Anticommuting sets for an Ising model with transverse fields on some sites on an open chain of seven sites

Each site has a spin ½ with Pauli matrices X, Y, Z, and a string is a product of these. Enclose the lowest eigenvalue E₀ of
  (a) H = 2Z₁Z₂ + 2Z₂Z₃ + 2Z₃Z₄ + 2Z₄Z₅ + 2Z₅Z₆ + 2Z₆Z₇ − 3X₂ − X₃ − X₆
  (b) H = −Z₁Z₂ − 3Z₂Z₃ − 3Z₃Z₄ − 3Z₄Z₅ − 3Z₅Z₆ − Z₆Z₇ − 2X₃ − 2X₄ − 4X₇
  (c) H = 3Z₁Z₂ + 3Z₂Z₃ + 3Z₃Z₄ + 3Z₄Z₅ + 4Z₅Z₆ + 4Z₆Z₇ − X₄ − 4X₅ − 2X₇

Bounds are rounded outwards (lower ones down, upper ones up). Percentages come from the rounded numbers as printed.

(a) Giving each term its own lowest eigenvalue, E₀ ≥ −17. These terms anticommute:
  Z₁Z₂ with X₂
  Z₂Z₃ with X₂, X₃
  Z₃Z₄ with X₃
  Z₅Z₆ with X₆
  Z₆Z₇ with X₆
A sum Σ aP of mutually anticommuting strings squares to Σ a², so it is at least −√(Σ a²). Splitting the terms into such groups,
  −3X₂ + 2Z₁Z₂ ≥ −√(9 + 4) = −√13
  −X₃ + 2Z₂Z₃ ≥ −√(1 + 4) = −√5
  −X₆ + 2Z₅Z₆ ≥ −√(1 + 4) = −√5
  2Z₃Z₄ + 2Z₄Z₅ + 2Z₆Z₇ ≥ −6 (term by term)
and E₀ ≥ −6 − 2√5 − √13 ≥ −14.0777.

Putting a = ⟨P⟩ gives Σ⟨P⟩² ≤ 1 on any such set. These inequalities can be added with weights, even where the sets overlap. The weighted sets
  5 × {Z₁Z₂, X₂}
  5 × {Z₂Z₃, X₂}
  4 × {Z₃Z₄, X₃}
  4 × {Z₄Z₅}
  4 × {Z₅Z₆, X₆}
  4 × {Z₆Z₇, X₆}
add up to 5⟨Z₁Z₂⟩² + 5⟨Z₂Z₃⟩² + 4⟨Z₃Z₄⟩² + 4⟨Z₄Z₅⟩² + 4⟨Z₅Z₆⟩² + 4⟨Z₆Z₇⟩² + 10⟨X₂⟩² + 4⟨X₃⟩² + 8⟨X₆⟩² ≤ 26. By Cauchy–Schwarz, with each squared coupling divided by its coefficient in that sum,
  ⟨H⟩² ≤ 26·(4/5 + 4/5 + 4/4 + 4/4 + 4/4 + 4/4 + 9/10 + 1/4 + 1/8) = 715/4,
so E₀ ≥ −√715/2 ≥ −13.3698.

For an upper bound, take these blocks side by side (unnormalized, with Z = 1 on ↑):
  3|↓↑⟩ + |↓↓⟩ on sites 1 and 2, with ⟨X₂⟩ = 3/5, ⟨Z₂⟩ = 4/5, ⟨Z₁Z₂⟩ = −4/5
  |↑↑⟩ + 6|↓↑⟩ on sites 3 and 4, with ⟨X₃⟩ = 12/37, ⟨Z₃⟩ = ⟨Z₃Z₄⟩ = −35/37, ⟨Z₄⟩ = 1
  7|↓↑↓⟩ + |↓↓↓⟩ on sites 5, 6 and 7, with ⟨Z₅⟩ = −1, ⟨X₆⟩ = 7/25, ⟨Z₅Z₆⟩ = ⟨Z₆Z₇⟩ = −24/25
A term's mean is the product of its parts' means in the blocks. This gives ⟨H⟩ = 2·(−4/5) + 2·(4/5)·(−35/37) + 2·(−35/37) + 2·(−1) + 2·(−24/25) + 2·(−24/25) − 3·(3/5) − 12/37 − 7/25 ≤ −13.2497.

Hence −13.3698 ≤ E₀ ≤ −13.2497, a gap of 0.91% of the trial energy's depth below the spectrum's mean (at 0). Numerically (uncertified) E₀ ≈ −13.2698, so the lower bound has 83% of the slack.

(b) Term by term, E₀ ≥ −22. These terms anticommute:
  Z₂Z₃ with X₃
  Z₃Z₄ with X₃, X₄
  Z₄Z₅ with X₄
  Z₆Z₇ with X₇
Grouping the terms,
  −2X₃ − 3Z₂Z₃ ≥ −√(4 + 9) = −√13
  −2X₄ − 3Z₃Z₄ ≥ −√(4 + 9) = −√13
  −4X₇ − Z₆Z₇ ≥ −√(16 + 1) = −√17
  −Z₁Z₂ − 3Z₄Z₅ − 3Z₅Z₆ ≥ −7 (term by term)
and E₀ ≥ −7 − 2√13 − √17 ≥ −18.3343.

The weighted sets
  1 × {Z₁Z₂}
  4 × {Z₂Z₃, X₃}
  2 × {Z₃Z₄, X₃}
  2 × {Z₃Z₄, X₄}
  4 × {Z₄Z₅, X₄}
  4 × {Z₅Z₆}
  5 × {Z₆Z₇, X₇}
add up to ⟨Z₁Z₂⟩² + 4⟨Z₂Z₃⟩² + 4⟨Z₃Z₄⟩² + 4⟨Z₄Z₅⟩² + 4⟨Z₅Z₆⟩² + 5⟨Z₆Z₇⟩² + 6⟨X₃⟩² + 6⟨X₄⟩² + 5⟨X₇⟩² ≤ 22. By Cauchy–Schwarz,
  ⟨H⟩² ≤ 22·(1 + 9/4 + 9/4 + 9/4 + 9/4 + 1/5 + 4/6 + 4/6 + 16/5) = 4862/15,
so E₀ ≥ −18.0038.

For an upper bound, take these blocks side by side:
  |↓↓↑⟩ + 6|↓↓↓⟩ on sites 1, 2 and 3, with ⟨X₃⟩ = 12/37, ⟨Z₃⟩ = −35/37, ⟨Z₁Z₂⟩ = 1, ⟨Z₂Z₃⟩ = 35/37
  |↑↓↓⟩ + 6|↓↓↓⟩ on sites 4, 5 and 6, with ⟨X₄⟩ = 12/37, ⟨Z₄⟩ = −35/37, ⟨Z₆⟩ = −1, ⟨Z₄Z₅⟩ = 35/37, ⟨Z₅Z₆⟩ = 1
  3|↑⟩ + 4|↓⟩ on site 7, with ⟨X₇⟩ = 24/25, ⟨Z₇⟩ = −7/25
This gives ⟨H⟩ = −1 − 3·(35/37) − 3·(−35/37)·(−35/37) − 3·(35/37) − 3 − (−1)·(−7/25) − 2·(12/37) − 2·(12/37) − 4·(24/25) ≤ −17.7774.

Hence −18.0038 ≤ E₀ ≤ −17.7774, a gap of 1.3% of the trial energy's depth below the spectrum's mean (at 0). Numerically E₀ ≈ −17.7879, so the lower bound has 95% of the slack.

(c) Term by term, E₀ ≥ −27. These terms anticommute:
  Z₃Z₄ with X₄
  Z₄Z₅ with X₄, X₅
  Z₅Z₆ with X₅
  Z₆Z₇ with X₇
Grouping the terms,
  −X₄ + 3Z₃Z₄ ≥ −√(1 + 9) = −√10
  −4X₅ + 4Z₅Z₆ ≥ −√(16 + 16) = −4√2
  −2X₇ + 4Z₆Z₇ ≥ −√(4 + 16) = −2√5
  3Z₁Z₂ + 3Z₂Z₃ + 3Z₄Z₅ ≥ −9 (term by term)
and E₀ ≥ −9 − 4√2 − 2√5 − √10 ≥ −22.2913.

The weighted sets
  2 × {Z₁Z₂}
  2 × {Z₂Z₃}
  2 × {Z₃Z₄, X₄}
  2 × {Z₄Z₅, X₅}
  3 × {Z₅Z₆, X₅}
  3 × {Z₆Z₇, X₇}
add up to 2⟨Z₁Z₂⟩² + 2⟨Z₂Z₃⟩² + 2⟨Z₃Z₄⟩² + 2⟨Z₄Z₅⟩² + 3⟨Z₅Z₆⟩² + 3⟨Z₆Z₇⟩² + 2⟨X₄⟩² + 5⟨X₅⟩² + 3⟨X₇⟩² ≤ 14. By Cauchy–Schwarz,
  ⟨H⟩² ≤ 14·(9/2 + 9/2 + 9/2 + 9/2 + 16/3 + 16/3 + 1/2 + 16/5 + 4/3) = 2359/5,
so E₀ ≥ −21.7210.

For an upper bound, take these blocks side by side:
  |↑⟩ on site 1, with ⟨Z₁⟩ = 1
  |↓↑⟩ on sites 2 and 3, with ⟨Z₂⟩ = ⟨Z₂Z₃⟩ = −1, ⟨Z₃⟩ = 1
  |↓⟩ on site 4, with ⟨X₄⟩ = 0, ⟨Z₄⟩ = −1
  4|↑↓⟩ + |↓↓⟩ on sites 5 and 6, with ⟨X₅⟩ = 8/17, ⟨Z₅⟩ = 15/17, ⟨Z₆⟩ = −1, ⟨Z₅Z₆⟩ = −15/17
  4|↑⟩ + |↓⟩ on site 7, with ⟨X₇⟩ = 8/17, ⟨Z₇⟩ = 15/17
This gives ⟨H⟩ = 3·(−1) + 3·(−1) + 3·(−1) + 3·(−1)·(15/17) + 4·(−15/17) + 4·(−1)·(15/17) − 4·(8/17) − 2·(8/17) = −366/17 ≤ −21.5294.

Hence −21.7210 ≤ E₀ ≤ −21.5294, a gap of 0.89% of the trial energy's depth below the spectrum's mean (at 0). Numerically E₀ ≈ −21.6272, so the upper bound has 51% of the slack.